Is there a complete gap above band 4 of a body-centred tetragonal lattice with space group I4cm?

An atom in the infinite continuum has H = −∇² + V with

V = −4 sin 2z + 5 (sin 2x sin y cos z − sin x sin 2y cos z).

The coordinates are the phases bᵢ·r of the conventional cell's reciprocal basis, so ∇² = ∂x² + ∂y² + 0.75∂z², with energies in units of ħ²b₁²/2m. Reciprocal vectors G = (h, j, l) have integer entries with h + j + l even, and |G|² = h² + j² + 0.75l². Bound Δ = min E₅(k) − max E₄(k), over the whole Brillouin zone of the primitive cell.

Bounds are rounded outwards (lower ones down, upper ones up), and squared distances are rounded up. Percentages and bounds on Δ come from the printed numbers, unless marked “before rounding” or “by slope”.

Term by term V ≥ −(4×1 + 5×2) = −14, and subdividing the cell proves V ≥ v = −10.2.

Symmetry and time reversal leave 1/16 of the zone, a polyhedron with corners Γ = (0, 0, 0), (1/2, 1/2, 0), (1/2, 1/2, 1/2), (0, 0, 1), (7/8, 0, 0), (1/8, 0, 1), (7/8, 1/8, 0) and (1/8, 1/8, 1), where |k|² ≤ 25/32. Plane waves up to a cutoff give upper bounds. On the rest H(k) ≥ d(G) = (|G| − |k|max)² − 10.2. If every d exceeds −0.5, subtracting Σ V|G⟩⟨G|V/(d + 0.5) over them (Schur) gives a lower matrix, whose levels below −0.5 are lower bounds at every k. Where a coarse search puts the edges, the two matrices give:

G² up to | waves | least d | E₄ at (1/2, 0, 1/2) | E₅ at (0, 0, 1)
5 | 27 | (√5.75 − 0.884)² − 10.2 ≈ −7.9 | ≤ −1.27, no lower bound | ≤ 0.01, no lower bound
8 | 63 | (√9.75 − 0.884)² − 10.2 ≈ −5.2 | ≤ −2.03, no lower bound | ≤ −0.74, no lower bound
14 | 145 | (√15.75 − 0.884)² − 10.2 ≈ −0.7 | ≤ −2.55, no lower bound | ≤ −0.90, no lower bound
23.75 | 305 | (√25.75 − 0.884)² − 10.2 ≈ 7.4 | [−2.714, −2.680] | [−0.976, −0.963]
32 | 471 | (√34 − 0.884)² − 10.2 ≈ 14.3 | [−2.6972, −2.6929] | [−0.9685, −0.9663]

With 471 waves, the symmetry points and corners show that Δ ≤ −0.96 + 2.7 = 1.74:

k | levels for V = 0 | lower bands, roughly | E₄ | E₅
Γ | 0, 7/4 (×8) | −3.1, −2.8, −2.7 | [−2.71, −2.69] | [−0.92, −0.91]
(1/2, 0, 1/2) | 7/16 (×2), 23/16 (×4) | −2.9, −2.9, −2.7 | [−2.70, −2.69] | [−0.69, −0.68]
(1/2, 1/2, 0) | 1/2 (×2), 5/4 (×4) | −2.9, −2.9, −2.8 | [−2.75, −2.73] | [−0.61, −0.60]
(1/2, 1/2, 1/2) | 11/16 (×4), 35/16 (×4) | −2.9, −2.9, −2.7 | [−2.76, −2.74] | [−0.60, −0.59]
(0, 0, 1) | 3/4 (×2), 1 (×4) | −3.0, −2.8, −2.7 | [−2.72, −2.71] | [−0.97, −0.96]
(7/8, 0, 0) | 0.77 (×3), 1.02 (×2) | −3.0, −2.8, −2.7 | [−2.72, −2.70] | [−0.95, −0.94]
(7/8, 1/8, 0) | 25/32 (×4), 41/32 (×2) | −3.0, −2.8, −2.7 | [−2.71, −2.69] | [−0.93, −0.92]

In between, use that H(k) − |k|² is affine in k. Cut the domain into five cells and freeze the four lowest states of each centre. Their top Ritz value is at least E₄ and convex in k, so the corners prove E₄ ≤ −2.24:

corners | top Ritz value there
Γ, (0, 0, 1), (1/8, 0, 1), (1/8, 1/8, 1) | −2.26, −2.65, −2.65, −2.63
Γ, (1/2, 1/2, 0), (1/2, 1/2, 1/2), (7/8, 1/8, 0) | −2.25, −2.67, −2.58, −2.41
Γ, (1/2, 1/2, 1/2), (1/8, 0, 1), (1/8, 1/8, 1) | −2.32, −2.42, −2.55, −2.58
Γ, (1/2, 1/2, 1/2), (7/8, 0, 0), (1/8, 0, 1) | −2.37, −2.53, −2.25, −2.29
Γ, (1/2, 1/2, 1/2), (7/8, 0, 0), (7/8, 1/8, 0) | −2.24, −2.48, −2.51, −2.55

For E₅, cut the domain afresh, and in each cell add to the lower matrix a large multiple of the projector on the centre's four lowest states. That has rank four, so the least eigenvalue μ is still at most E₅. For any point c, μ − |k − c|² is concave in k, so its least value at the corners bounds the whole cell. With rounded entries this gives E₅ ≥ −1.37:

corners | μ there | c | squared distance to c | least difference
Γ, (0, 0, 1), (1/8, 0, 1), (1/8, 1/8, 1) | −0.93, −0.98, −0.96, −0.94 | (0, 0, 0.53) | 0.22, 0.17, 0.19, 0.20 | −1.15
Γ, (1/2, 1/2, 0), (1/2, 1/2, 1/2), (7/8, 1/8, 0) | −1.08, −0.63, −0.63, −1.01 | (0.4, 0.06, 0) | 0.17, 0.21, 0.40, 0.23 | −1.25
Γ, (1/2, 1/2, 1/2), (1/8, 0, 1), (1/8, 1/8, 1) | −0.97, −0.77, −0.97, −0.94 | (0.09, 0.03, 0.5) | 0.20, 0.39, 0.19, 0.20 | −1.17
Γ, (1/2, 1/2, 1/2), (7/8, 0, 0), (1/8, 0, 1) | −1.02, −0.70, −1.06, −1.00 | (0.46, 0, 0.42) | 0.35, 0.26, 0.31, 0.37 | −1.37
Γ, (1/2, 1/2, 1/2), (7/8, 0, 0), (7/8, 1/8, 0) | −1.09, −0.68, −1.02, −0.98 | (0.4, 0, 0) | 0.16, 0.45, 0.23, 0.25 | −1.25

Conversely, E₄ ≥ −2.693 at (1/8, 1/8, 0), found by the bisection below, and E₅ ≤ −0.9663 at (0, 0, 1), so Δ ≤ 1.7267. The slack is the distance to that, as a share of its size. Now bisect the worst cell repeatedly, each half keeping its parent's bound if that is better. Here the corner values and distances aren't rounded. For comparison, the last column uses only that √(E + 10.2) has slope at most 1 in k, with at least as many cells.

cells | max E₄ ≤ | min E₅ ≥ | Δ ≥ | slack | time | Δ ≥, by slope
5 + 5 | −2.24 | −1.36 | 0.88 | 49% | 3.7 s | −5.80
8 + 8 | −2.26 | −1.24 | 1.02 | 41% | 6.9 s | −4.95
40 + 40 | −2.55 | −1.01 | 1.54 | 11% | 45 s | −2.13
200 + 200 | −2.645 | −0.969 | 1.676 | 2.9% | 200 s | −0.41
800 + 200 | −2.676 | −0.969 | 1.707 | 1.1% | 290 s | 0.51

So 1.707 ≤ Δ ≤ 1.7267, and the gap is complete. Before rounding, the cutoff's uncertainty in the two levels behind the upper bound makes up 28% of this interval. The cells that could still hold the edges are too spread out to locate them.

The same proof at other depths gives:

V scaled by | max E₄ | min E₅ | Δ
0.25 | [1.06, 1.13] | [0.82, 0.84] | [−0.31, −0.22]
0.5 | [0.01, 0.06] | [0.38, 0.39] | [0.32, 0.38]
0.75 | [−1.27, −1.21] | [−0.24, −0.23] | [0.97, 1.04]
1 | [−2.693, −2.676] | [−0.969, −0.9663] | [1.707, 1.7267]

The gap opens between 0.25 and 0.5 times this depth.